Sharing the kinetic energy among the terms of the potential −1/r − 10/√r + r³ in four dimensions

In the continuum in four dimensions, H = −∇² + V(r) (ħ = 1, mass ½), with V(r) = −1/r − 10/√r + r³. Bound the lowest level E for ℓ = 0, ℓ = 2 and ℓ = 4 by splitting H into three one-term problems. Errors, in brackets, are relative to the kinetic energy.

Bounds are rounded outwards (lower ones down, upper ones up), and the scaled levels ε are rounded down. Errors come from the printed numbers.

Give each term a share x of T = −∇². The lowest level of a sum is at least the sum of the lowest levels, which by scaling are ε/x for −1/r, 10^(4/3) ε/x^(1/3) for −10/√r and x^(3/5) ε for r³. Each ε is the level for coefficients of unit size. It depends on λ, where the centrifugal term is (λ² − ¼)/r². For −1/r, ε = −1/(1 + 2λ)². Validated node counts bound ε from below in the other cases. The best shares make ⟨T⟩ equal in the pieces' own ground states. Next, λ²/r² can have its own shares y, so that a piece's kinetic part is proportional to x(−d²/dr² − 1/(4r²)) + yλ²/r², and its own λ is λ√(y/x). The best y make the pieces agree on ⟨1/r²⟩ too. Moments are uncertified, as is a piece's slack, which is its energy in the true state minus its lowest level. Errors are measured from the middle of the true level's interval.

For ℓ = 0, λ = 1, and the true level has −7.26181 < E < −7.26180, ⟨T⟩ ≈ 5.03 and ⟨1/r²⟩ ≈ 2.92. With ε = −1/9, −0.34284 and 4.78991, equal shares give −0.333 − 10.653 + 2.478, or E ≥ −8.51 (25%), and ⟨T⟩ ≈ 1.00, 10.7 and 4.46. Shares 0.15, 0.593 and 0.257 give −0.741 − 8.792 + 2.120, or E ≥ −7.42 (3.1%), with ⟨T⟩ ≈ 4.94, 4.94 and 4.95, and ⟨1/r²⟩ ≈ 3.29, 3.04 and 2.36. With both kinds of share:
term | x | y | own λ | ε | level | ⟨1/r²⟩ | share of slack
−1/r | 0.093 | 0.185 | 1.4104 | −0.0684997 | −0.7366 | 2.94 | 14%
−10/√r | 0.507 | 0.645 | 1.1279 | −0.325931 | −8.8062 | 2.93 | 34%
r³ | 0.4 | 0.17 | 0.65192 | 3.85019 | 2.2219 | 2.94 | 52%
This sums to E ≥ −7.321 (1.2%), so y removes 63% of the error. The radial function exp(−½(r/b)²) has ⟨H⟩ ≈ 2/b² − 0.886227/b − 9.19063/√b + 3.32335b³. At b = 0.641 that is 4.868 − 1.383 − 11.479 + 0.875, so E ≤ −7.11 (3.0%). The radial function exp(−½(r/b)^1.5) has ⟨H⟩ ≈ 1.038641/b² − 0.664639/b − 7.913457/√b + 9.77778b³. At b = 0.454 that is 5.03911 − 1.46396 − 11.74460 + 0.91497, so E ≤ −7.2544 (0.15%).

For ℓ = 2, λ = 3, and the true level has 1.50751 < E < 1.50752, ⟨T⟩ ≈ 7.58 and ⟨1/r²⟩ ≈ 0.640. With ε = −1/49, −0.200595 and 10.6924, equal shares give −0.061 − 6.233 + 5.531, or E ≥ −0.77 (30%), and ⟨T⟩ ≈ 0.184, 6.23 and 9.96. Shares 0.0519, 0.288 and 0.6601 give −0.393 − 6.544 + 8.334, or E ≥ 1.39 (1.6%), with ⟨T⟩ ≈ 7.58, 7.57 and 7.57, and ⟨1/r²⟩ ≈ 0.722, 0.698 and 0.615. With both kinds of share:
term | x | y | own λ | ε | level | ⟨1/r²⟩
−1/r | 0.017 | 0.0611 | 5.6874 | −0.00653006 | −0.38412 | 0.642
−10/√r | 0.14 | 0.331 | 4.6129 | −0.156872 | −6.50883 | 0.643
r³ | 0.843 | 0.6079 | 2.5476 | 9.29409 | 8.38887 | 0.642
This sums to E ≥ 1.495 (0.17%), so y removes 89% of the error. The radial function r² exp(−½(r/b)^1.9) has ⟨H⟩ ≈ 3.50303/b² − 0.520642/b − 7.14387/√b + 10.69745b³. At b = 0.68 that is 7.57576 − 0.76565 − 8.66321 + 3.36362, so E ≤ 1.5106 (0.041%).

For ℓ = 4, λ = 5, and the true level has 9.04095 < E < 9.04096, ⟨T⟩ ≈ 11.3 and ⟨1/r²⟩ ≈ 0.375. With ε = −1/121, −0.149577 and 17.2122, equal shares give −0.02 − 4.65 + 8.90, or E ≥ 4.2 (43%), and ⟨T⟩ ≈ 0.0744, 4.65 and 16.0. Shares 0.0271, 0.171 and 0.8019 give −0.3050 − 5.8059 + 15.0768, or E ≥ 8.965 (0.67%), with ⟨T⟩ ≈ 11.3, 11.3 and 11.3, and ⟨1/r²⟩ ≈ 0.409, 0.403 and 0.369. With both kinds of share:
term | x | y | own λ | ε | level | ⟨1/r²⟩
−1/r | 0.0073 | 0.0304 | 10.203 | −0.00218221 | −0.29893 | 0.375
−10/√r | 0.07 | 0.191 | 8.2592 | −0.110241 | −5.76294 | 0.374
r³ | 0.9227 | 0.7786 | 4.5930 | 15.8455 | 15.09879 | 0.375
This sums to E ≥ 9.0369 (0.036%), so y removes 95% of the error. The radial function r⁴ exp(−½(r/b)^2.1) has ⟨H⟩ ≈ 6.8742/b² − 0.465454/b − 6.78378/√b + 12.689641b³. At b = 0.781 that is 11.26990 − 0.59597 − 7.67620 + 6.04509, so E ≤ 9.0429 (0.017%).